7 repelling beads joined by 11 springs

Classical beads a to g move in a plane. Each of the springs ab, ae, af, ag, bc, bf, bg, cd, cf, cg, de has the energy r²/2, and each of the 21 pairs of beads adds 1/r, r being their distance. Springs can cross. Enclose the lowest energy E₀.

Bounds are rounded outwards (lower ones down, upper ones up), the best c down, and energies in other dimensions up. Unless stated otherwise, gaps come from the printed bounds.

For any w > 0, 1/r ≥ m(w) − wr²/2 with m = (3/2)w^(1/3), and equality at w = 1/r³. Giving each pair a weight w leaves Σ m(w) plus a quadratic form in the positions, with the matrix Ω = L − L(w), where L is the springs' graph Laplacian and L(w) that of the weights. So Ω ⪰ 0 proves E₀ ≥ Σ m(w).

Equal weights. The degrees are 4, 4, 4, 2, 2, 3, 3, and det(λ − L) = λ(λ − 3)(λ − 5)(λ² − 7λ + 7)(λ² − 7λ + 11). Its lowest nonzero root, 1.2087, must cover the eigenvalue 7w of L(w), so w = 0.1726 (rounded down) and E₀ ≥ 17.53.

Paths. There are 11, 10 pairs at graph distances D = 1, 2. Try w = c/D³. By Cauchy–Schwarz a pair's r² is at most D times the sum of r² along a shortest path, so it loads each spring there by c/D², shared equally among such paths. The loads, divided by c, are
ae cd: 1 + 4/4 = 2
de: 1 + 2/4 = 1.5
af ag cf cg: 1 + (5/3)/4 = 1.4167
ab bc: 1 + (4/3)/4 = 1.3333
bf bg: 1 + (1/3)/4 = 1.0833
Loads up to 1 keep Ω ⪰ 0, so c ≈ 0.5000. The unrounded c gives m ≈ 1.1906, 0.5953 and E₀ ≥ 19.04. Testing Ω directly allows c = 0.6254, for 20.52.

Free weights. E is convex in the Gram matrix of the beads, so its minimum in 6 dimensions is easy to find, and its unrounded distances give the best w, here rounded down.
pairs | D | r | w | m | r in 2D
ab bc | 1 | 1.112 | 0.726 | 1.3481 | 1.10
ae cd | 1 | 1.351 | 0.405 | 1.1098 | 1.34
af ag cf cg | 1 | 1.175 | 0.616 | 1.2763 | 0.89–1.57
bf bg | 1 | 0.958 | 1.13 | 1.5624 | 0.88
de | 1 | 1.167 | 0.629 | 1.2852 | 1.10
ac | 2 | 1.346 | 0.41 | 1.1143 | 0.98
ad ce | 2 | 1.843 | 0.159 | 0.8126 | 1.69
bd be | 2 | 2.308 | 0.0813 | 0.6498 | 2.39
df dg ef eg | 2 | 2.072 | 0.112 | 0.7230 | 2.17–2.57
fg | 2 | 1.705 | 0.201 | 0.8787 | 1.72
Ω has the diagonal 1.068, 0.125, 1.068, 0.502, 0.502, 0.213, 0.213, and exact elimination finds only the positive pivots 1.07, 0.06, 0.393, 0.005, 0.003, 0.006. So E₀ ≥ 22.24. Weights of 14 digits (<0.01 s) give 22.26, and with the best of 150 descents in 2D,
22.26 ≤ E₀ ≤ 22.99.

Relative to the upper bound, the gap is 24% with equal weights, 17% with paths, 11% with the best c and 3.2% with free weights. The relaxed optimum spans 3 dimensions (numerically), with Σx² = 4.70, 1.59, 1.45 along its principal axes. The trial has Σx² = 5.86, 2.57. Of the gap, from unrounded values, 10.7% is the quadratic form Ω, and the tangents lose 89.3%, led by the rows of af (59.3%), ac (14.3%) and df (10.4%). The best energies found in 1D (27.16) and in 3D (22.27) obey the same bound.